One electron on the bare nuclei of C₃H₇NO (SMILES C=C(N)CO)

The 12 nuclei of C₃H₇NO are fixed by this idealized Z-matrix, in bohr and degrees:
C1
C2 C1 2.55
N3 C2 2.6 C1 122
C4 C2 2.85 C1 121 N3 175
O5 C4 2.7 C2 109 C1 −140
H6 C1 2.05 C2 121 N3 180
H7 C1 2.05 C2 122 N3 0
H8 N3 1.95 C2 112 C1 −150
H9 N3 1.9 C2 113 C1 −20
H10 C4 2.05 C2 110 C1 100
H11 C4 2.05 C2 112 C1 −20
H12 O5 1.85 C4 105 C2 15
One nonrelativistic electron in ℝ³ has H = −½Δ − Σ Zᵢ/rᵢ in atomic units. We enclose the deepest levels of this ion, C₃H₇NO³⁹⁺.

Bounds are rounded outwards (lower ones down, upper ones up). Percentages come from the printed numbers.

Near a nucleus Z, the other 11 attract by Φ + U₁ + U₂ + …, where the multipole Uₗ has the angular mean square (Mₗrˡ)²/(2l+1), so M₁ is the field. Its 1s level should be near e = −Z²/2 − Φ. Distances are shown rounded, but all sums use them unrounded.
C1: Φ = 6/2.55 + 7/4.50 + 6/4.70 + 8/6.73 + 2×1/2.05 + 1/6.05 + 1/4.76 + 1/5.80 + 1/4.99 + 1/6.41 ≈ 8.252, so e ≈ −26.252. The fields, 0.92 from C2, 0.35 from N3, 0.27 from C4, 0.24 from H6 and 7 more, combine to M₁ = 1.49; M₂ = 0.490 and M₃ = 0.213.
C2: Φ = 6/2.55 + 7/2.6 + 6/2.85 + 8/4.52 + 1/4.01 + 1/4.03 + 1/3.79 + 1/3.77 + 1/4.04 + 1/4.09 + 1/4.24 ≈ 10.675, so e ≈ −28.675. The fields, 1.0 from N3, 0.92 from C1, 0.74 from C4, 0.39 from O5 and 7 more, combine to M₁ = 0.414; M₂ = 0.587 and M₃ = 0.312.
N3: Φ = 6/4.50 + 6/2.6 + 6/4.64 + 8/5.12 + 1/6.37 + 1/5.04 + 1/1.95 + 1/1.9 + 1/5.53 + 1/6.32 + 1/4.22 ≈ 8.464, so e ≈ −32.964. The fields, 0.89 from C2, 0.30 from O5, 0.30 from C1, 0.28 from C4 and 7 more, combine to M₁ = 1.45; M₂ = 0.402 and M₃ = 0.217.
C4: Φ = 6/4.70 + 6/2.85 + 7/4.64 + 8/2.7 + 1/5.12 + 1/6.60 + 1/4.85 + 1/6.29 + 2×1/2.05 + 1/3.65 ≈ 9.813, so e ≈ −27.813. The fields, 1.1 from O5, 0.74 from C2, 0.32 from N3, 0.27 from C1 and 7 more, combine to M₁ = 1.25; M₂ = 0.313 and M₃ = 0.278.
O5: Φ = 6/6.73 + 6/4.52 + 7/5.12 + 6/2.7 + 1/7.44 + 1/8.36 + 1/4.90 + 1/7.02 + 1/3.90 + 1/3.87 + 1/1.85 ≈ 7.464, so e ≈ −39.464. The fields, 0.82 from C4, 0.29 from C2, 0.29 from H12, 0.27 from N3 and 7 more, combine to M₁ = 1.58; M₂ = 0.339 and M₃ = 0.160.

Cutting space into disjoint balls and their exterior, with Neumann conditions, lowers every level. For a nucleus alone in a ball of radius d, the slopes of hydrogen's regular s and p solutions at Zd give floors, in units of Z²: O (d = 1) has its first two levels above −0.501×64 and −0.159×64; N (d = 0.8) has its first two levels above −0.503×49 and −0.181×49; C (d = 0.9) has its first two levels above −0.504×36 and −0.183×36; H (d = 0.5) has no level under −3.056. In C2's ball the others attract by at most Σ Z/(distance − 0.9) ≈ 6/1.65 + 7/1.7 + 6/1.95 + 8/3.62 + 1/3.11 + 1/3.13 + 1/2.89 + 1/2.87 + 1/3.14 + 1/3.19 + 1/3.34, which rounds up to 15.4. The exterior's potential is harmonic, so it is lowest on some ball's surface. For each ball, here are that attraction, the floors under its first two levels, and the floor under the potential on its surface.
ball | others | first | second | surface
C1 | 11.4 | −29.6 | −18.0 | −18.1
C2 | 15.4 | −33.6 | −22.0 | −22.1
N3 | 11.3 | −36.0 | −20.2 | −20.1
C4 | 14.0 | −32.2 | −20.6 | −20.7
O5 | 10.6 | −42.7 | −20.8 | −18.6
H12 (the worst H) | 13.5 | −16.6 | – | −15.5
So at most 5 levels lie under ρ = −22.1, set by C2's surface, and the ground energy is at least −42.7, against −800 for the united atom.

With that count, Temple's lower bound lies about σ²/(−22.1 − e) under the energy of a trial function with variance σ². A plain 1s has σ² ≈ M₁²/Z² + 9M₂²/2Z⁴ + 45M₃²/Z⁶. The factor 1 + Σ Uₗ(1/(lZ²) + r/((l+1)Z)), over l ≤ L, cancels those multipoles and gains about 9M₁²/4Z⁴ + 15M₂²/2Z⁶ + 525M₃²/8Z⁸.
C1: σ² ≈ 1.49²/36 + 0.490²/288 + 0.213²/1037 ≈ 0.063, and with every remainder bounded it is at most 0.064, costing 0.064/4.15 = 0.015. Polarizing gains 0.0039 + 3.9×10⁻⁵ + 1.8×10⁻⁶, and leaves σ² ≤ 0.0015, 0.00023, 0.00016 for L = 1, 2, 3.
C2: σ² ≈ 0.414²/36 + 0.587²/288 + 0.312²/1037 ≈ 0.0061, and with every remainder bounded it is at most 0.0062, costing 0.0062/6.58 = 0.00094. Polarizing gains 0.00030 + 5.5×10⁻⁵ + 3.8×10⁻⁶, and leaves σ² ≤ 0.0014, 0.00012, 9.2×10⁻⁶ for L = 1, 2, 3.
N3: σ² ≈ 1.45²/49 + 0.402²/534 + 0.217²/2614 ≈ 0.043, and with every remainder bounded it is at most 0.044, costing 0.044/10.9 = 0.0040. Polarizing gains 0.0020 + 1.0×10⁻⁵ + 5.4×10⁻⁷, and leaves σ² ≤ 0.00048, 6.0×10⁻⁵, 3.7×10⁻⁵ for L = 1, 2, 3.
C4: σ² ≈ 1.25²/36 + 0.313²/288 + 0.278²/1037 ≈ 0.044, and with every remainder bounded it is at most 0.045, costing 0.045/5.71 = 0.0079. Polarizing gains 0.0027 + 1.6×10⁻⁵ + 3.0×10⁻⁶, and leaves σ² ≤ 0.00056, 0.00018, 7.8×10⁻⁵ for L = 1, 2, 3.
O5: σ² ≈ 1.58²/64 + 0.339²/910 + 0.160²/5825 ≈ 0.039, and with every remainder bounded it is at most 0.039, costing 0.039/17.4 = 0.0022. Polarizing gains 0.0014 + 3.3×10⁻⁶ + 1.0×10⁻⁷, and leaves σ² ≤ 0.00019, 2.1×10⁻⁵, 1.5×10⁻⁵ for L = 1, 2, 3.

Lehmann's method treats the 5 functions together: if (H−λ)(H−ρ) is negative on the span of m of them, m levels lie between λ and ρ. Terms between sites are bounded by Cauchy–Schwarz. This and Ritz's upper bounds take 0.6 s of interval arithmetic. The table has each level's enclosure without polarization, its widths before rounding as L grows, and the best enclosure.
level | near | L=0 | widths at L=1, 2, 3 | best | width/Φ
1 | O5 | [−39.4664, −39.4640] | 1×10⁻⁵, 1×10⁻⁶, 7×10⁻⁷ | [−39.4654303, −39.4654294] | 1×10⁻⁵%
2 | N3 | [−32.9678, −32.9637] | 4×10⁻⁵, 5×10⁻⁶, 3×10⁻⁶ | [−32.965742, −32.965738] | 5×10⁻⁵%
3 | C2 | [−28.67587, −28.67492] | 0.0002, 2×10⁻⁵, 2×10⁻⁶ | [−28.675284, −28.675282] | 2×10⁻⁵%
4 | C4 | [−27.8212, −27.8134] | 0.0001, 3×10⁻⁵, 1×10⁻⁵ | [−27.81615, −27.81613] | 0.0002%
5 | C1 | [−26.268, −26.251] | 0.0003, 5×10⁻⁵, 4×10⁻⁵ | [−26.25577, −26.25572] | 0.0006%

The C levels spread over at least 2.41, from C2 up to C1. To more digits C1's e is in [−26.2517905, −26.2517904], so level 5 lies between 0.00392 and 0.00398 below it. The balls' −42.7 was 8.2% too low.